Sturmian bounds for Li₂H₅¹⁰⁺ as a piece of the body-centred cubic lattice

Nuclei 1–7, of charges 3, 1, 1, 1, 1, 1, 3, are fixed at (0,0,1), (1,1,0), (1,1,2), (2,2,1), (3,1,2), (3,3,2) and (4,2,3), in units of 0.5/√3. An electron in ℝ³, at distances r₁, …, r₇ from them, has H = −½Δ − 3/r₁ − 1/r₂ − … − 1/r₆ − 3/r₇ in atomic units. We enclose its ground energy E.

Bounds are rounded outwards (lower ones down, upper ones up), and the ratios Mv/v up for E's lower bound and down for its upper one. Gaps and percentages of −E come from the printed bounds.

The point group C₂ makes the sites within {1,7}, {2,6} and {3,5} equivalent. The table gives the distances Rᵢⱼ, the potential of the other charges Zⱼ, and ⟨H⟩ (rounded up) in each nucleus's own 1s orbital. Distances, overlaps and matrices are shown rounded, but used unrounded.
site | to 1 | to 2 | to 3 | to 4 | to 5 | to 6 | to 7 | Σ Zⱼ/Rᵢⱼ | 1s energy
1 | 0 | 0.5 | 0.5 | 0.816 | 0.957 | 1.26 | 1.41 | 9.19 | −13.1
2 | 0.5 | 0 | 0.577 | 0.5 | 0.816 | 1 | 1.26 | 14.3 | −8.42
3 | 0.5 | 0.577 | 0 | 0.5 | 0.577 | 0.816 | 0.957 | 15.8 | −8.84
4 | 0.816 | 0.5 | 0.5 | 0 | 0.5 | 0.5 | 0.816 | 15.3 | −8.82
Site 1 gives E ≤ −13.1, and merging all 11 units of charge gives E ≥ −60.5.

In the inner product of −½Δ + k²/2, k/rᵢ = Σₙ Pᵢₙ/n, where Pᵢₙ projects on the n² Sturmians of shell n about site i (hydrogen orbitals, all with exponent k). So H ≥ −k²/2 exactly when K = Σ ZᵢPᵢₙ/n is at most k (Birman–Schwinger). Past shell N, replacing 1/n by 1/(N+1) raises K and gives a lower bound on E, while replacing it by 0 gives an upper bound. As Σₙ Pᵢₙ = 1, either leaves a finite matrix.

For N = 1, K ≤ 5.5 + ½Σ ZᵢPᵢ₁, and that sum's nonzero eigenvalues are those of Mᵢⱼ = S(Rᵢⱼ)Zⱼ, with the overlap S(R) = (1+kR)e^(−kR). For a positive v, the top one lies between the least and greatest (Mv)ᵢ/vᵢ (Collatz–Wielandt). At k = 7.1, S(0.5) = 0.131, S(0.577) = 0.085, S(0.816) = 0.021, S(0.957) = 0.0087, S(1) = 0.0067, S(1.26) = 0.0013 and the rest are under 0.0005. Here are M, with its columns summed over equivalent sites, and a v:
M | 1,7 | 2,6 | 3,5 | 4 | v | Mv/v
1 | 3.001 | 0.132 | 0.139 | 0.021 | 2 | 3.148
2 | 0.396 | 1.007 | 0.105 | 0.131 | 1 | 2.035
3 | 0.418 | 0.105 | 1.085 | 0.131 | 1 | 2.157
4 | 0.124 | 0.261 | 0.261 | 1 | 1 | 1.771
So K ≤ 5.5 + 3.148/2 ≤ 7.1, and E ≥ −25.205.
For the upper bound, K ≥ Σ ZᵢPᵢ₁. At k = 3.9, S(0.5) = 0.420, S(0.577) = 0.342, S(0.816) = 0.173, S(0.957) = 0.113, S(1) = 0.099, S(1.26) = 0.044 and S(1.41) = 0.026. Here are M, with its columns summed over equivalent sites, and a v:
M | 1,7 | 2,6 | 3,5 | 4 | v | Mv/v
1 | 3.079 | 0.463 | 0.533 | 0.173 | 6 | 3.947
2 | 1.390 | 1.099 | 0.515 | 0.420 | 4 | 4.248
3 | 1.599 | 0.515 | 1.342 | 0.420 | 5 | 4.008
4 | 1.040 | 0.839 | 0.839 | 1 | 4 | 4.447
So K reaches 3.947 ≥ 3.9, and E ≤ −7.605.

More shells, with k tuned, give these bounds in interval arithmetic. Only functions invariant under C₂ are needed, as the ground state is positive.
N | functions | tail 11/(N+1) | lower | upper | gap/(−E) | time
1 | 4 | 11/2 | −24.8 | −7.8 | 112% | 20 ms
2 | 18 | 11/3 | −17.7 | −11.3 | 42% | 20 ms
3 | 50 | 11/4 | −16.0 | −13.6 | 16% | 30 ms
4 | 106 | 11/5 | −15.50 | −14.62 | 5.8% | 40 ms
6 | 320 | 11/7 | −15.31 | −15.08 | 1.5% | 0.1 s
8 | 716 | 11/9 | −15.264 | −15.175 | 0.59% | 0.4 s
11 | 1774 | 11/12 | −15.246 | −15.209 | 0.24% | 3.3 s
From N = 6 to 11 the gap falls like N^−3.0. The upper bound passes site 1's −13.1 by N = 3. An uncertified Ritz calculation in 355 Gaussians gives −15.231.

A cut only misprices the weight beyond it. Here, uncertified, are the N = 11 trial state's weights ⟨Pᵢₙ⟩ in percent, the Gaussians' ⟨1/rᵢ⟩ = −∂E/∂Zᵢ, and the same derivative of the N = 2 lower bound.
site | n=1 | 2 | 3 | 4 | 5 | n>5 | ⟨1/rᵢ⟩ | at N=2
1 | 22.8 | 22.4 | 21.4 | 15.9 | 9.0 | 8.5 | 1.72 | 3.12
2 | 15.8 | 34.6 | 25.1 | 12.8 | 6.1 | 5.6 | 1.66 | 2.08
3 | 28.7 | 38.7 | 20.4 | 7.2 | 2.0 | 3.0 | 2.04 | 2.19
4 | 25.3 | 41.1 | 22.1 | 6.6 | 1.8 | 3.1 | 1.97 | 2.00
So ⟨−½Δ⟩ ≈ −15.23 + 6×1.72 + 2×1.66 + 2×2.04 + 1.97 ≈ 4.5. Cutting only some sites from 8 shells to 2 drops the lower bound from −15.27 to −16.42 for {1,7} (7.6% of −E), −15.53 for {2,6} (1.7%), −15.41 for {3,5} (0.92%) and −15.33 for {4} (0.39%).

Changing the charge of {4}, at N = 8:
charge | E
0.25 | [−13.88, −13.76]
0.5 | [−14.321, −14.221]
0.75 | [−14.783, −14.689]
1 | [−15.264, −15.175]
1.25 | [−15.765, −15.682]
1.5 | [−16.291, −16.212]
E is concave in it, with slope −⟨1/r₄⟩. So the chords from 1 to 0.25 and 1.5 prove 1.7 ≤ ⟨1/r₄⟩ ≤ 2.24.